Low levels of the Haken exciton potential in two dimensions, bounded by tangent power laws

In the continuum in two dimensions, H = −½∇² + V(r) in atomic units, with V(r) = −(1 + 0.25(e^(−2r) + e^(−4r)))/r. A level (n,ℓ) has n radial nodes and angular momentum ℓ. Bound (0,0), (0,1), (1,0), (0,2), (1,1), (0,3), (1,2), (2,1) and (3,0), with errors relative to each level's binding energy.

Bounds are rounded outwards (lower ones down, upper ones up). Errors and gaps come from the printed numbers.

Here V′ = 1/r² + 0.25(1 + 2r)e^(−2r)/r² + 0.25(1 + 4r)e^(−4r)/r² is positive, and V″ = −2/r³ − 0.5(1 + 2r + 2r²)e^(−2r)/r³ − 0.5(1 + 4r + 8r²)e^(−4r)/r³. If V is a convex function of h(r), each tangent c + a h lies below V and bounds every level from below, by min–max. Concavity gives upper bounds. Any contact radius t is valid. The tables round the best t, and give the tangent's a and c, the level in the potential a h, and the bound that results. Errors are measured from the middle of the node count's intervals, in the last table.

For h = −1/r, rV″ + 2V′ = −e^(−2r) − 4e^(−4r) is negative, so V is concave in h. Then a = 1 + (0.25 + 0.5t)e^(−2t) + (0.25 + t)e^(−4t) and c = 0.5e^(−2t) + e^(−4t). The Coulomb levels give E ≤ c − 0.5a²/N², with N = n + ℓ + 0.5. This is best where t³V′ = t + 0.25t(1 + 2t)e^(−2t) + 0.25t(1 + 4t)e^(−4t) equals N².
level | N | t | a | c | level of a h | upper | error
(0,0) | 0.5 | 0.172 | 1.4503 | 0.8570 | −4.2067 | −3.34 | 5.5%
(0,1) | 1.5 | 2.2 | 1.016944 | 0.00629 | −0.22982 | −0.2235 | 3.7%
(1,0) | 1.5 | 2.2 | 1.017 | 0.0063 | −0.2298 | −0.223 | 15%
(0,2) | 2.5 | 6.2 | 1.000014 | 0.0000021 | −0.0800022 | −0.080000 | 0.10%
(1,1) | 2.5 | 6.2 | 1.00001 | 0.000002 | −0.080002 | −0.0800 | 2.5%
(0,3) | 3.5 | 12.3 | 1.0000000 | 1×10⁻¹¹ | −0.040816327 | −0.04081632 | 0.0014%
(1,2) | 3.5 | 12.3 | 1.00000 | 1×10⁻¹¹ | −0.0408163 | −0.040816 | 0.091%
(2,1) | 3.5 | 12.2 | 1.0000 | 1×10⁻¹¹ | −0.040816 | −0.04081 | 1.8%
(3,0) | 3.5 | 12.3 | 1.000 | 1×10⁻¹¹ | −0.04082 | −0.0408 | 6.9%

For h = −1/r^(3/2), rV″ + 5V′/2 = 0.5/r² + (0.125/r² + 0.25/r − 1)e^(−2r) + (0.125/r² + 0.5/r − 4)e^(−4r) is positive, so V is convex in h. Then a = 2√t/3 + √t (1 + 2t)e^(−2t)/6 + √t (1 + 4t)e^(−4t)/6 and c = −1/(3t) + (4t − 1)e^(−2t)/(12t) + (8t − 1)e^(−4t)/(12t). By scaling, E ≥ c + 0.5ε(2a)⁴, where ε is a node-count bound for −∇² − 1/r^(3/2).
level | ε | t | a | c | level of a h | lower | error
(0,0) | −88.35 | 0.071 | 0.26457 | −5.806 | −3.463 | −9.27 | 162%
(0,1) | −0.017801 | 1.75 | 0.9135 | −0.1813 | −0.0992 | −0.281 | 21%
(1,0) | −0.20107 | 0.66 | 0.6607 | −0.4112 | −0.3065 | −0.718 | 172%
(0,2) | −0.00062845 | 5.5 | 1.5636 | −0.06060 | −0.03005 | −0.0907 | 13%
(1,1) | −0.0017443 | 3.9 | 1.31775 | −0.08534 | −0.04208 | −0.1275 | 55%
(0,3) | −0.000074616 | 11.2 | 2.231 | −0.02976 | −0.01479 | −0.0446 | 9.3%
(1,2) | −0.00014243 | 9 | 2.000 | −0.03704 | −0.01823 | −0.0553 | 35%
(2,1) | −0.00034461 | 6.7 | 1.72563 | −0.04975 | −0.02445 | −0.0742 | 78%
(3,0) | −0.0013079 | 4.3 | 1.383 | −0.07746 | −0.03828 | −0.1158 | 164%

From below, V ≥ −1.5/r gives E ≥ −1.125/N²: −4.50 for (0,0), −0.500 for (0,1), −0.500 for (1,0), −0.1800 for (0,2), −0.1800 for (1,1), −0.0919 for (0,3), −0.0919 for (1,2), −0.0919 for (2,1) and −0.0919 for (3,0).

A validated node count gives the true levels. They are shown with the gap between the best bounds above, the uncertified mean radius, and the local power 1 + rV″/V′ there:
level | E between | envelope gap | ⟨r⟩ | power
(0,0) | −3.534 and −3.533 | 33% | 0.352 | −1.13
(0,1) | −0.23217 and −0.23216 | 25% | 2.85 | −1.03
(1,0) | −0.2636 and −0.2635 | 105% | 2.97 | −1.02
(0,2) | −0.0800827 and −0.0800826 | 13% | 7.49 | −1.00
(1,1) | −0.08209 and −0.08208 | 58% | 8.76 | −1.00
(0,3) | −0.04081689 and −0.04081688 | 9.3% | 14.0 | −1.00
(1,2) | −0.0408534 and −0.0408533 | 35% | 16.5 | −1.00
(2,1) | −0.041570 and −0.041569 | 80% | 17.7 | −1.00
(3,0) | −0.04382 and −0.04381 | 117% | 17.2 | −1.00

Of the eight steps between these levels in order of energy, the envelopes prove (0,0) < (1,0) and (0,1) < (1,1).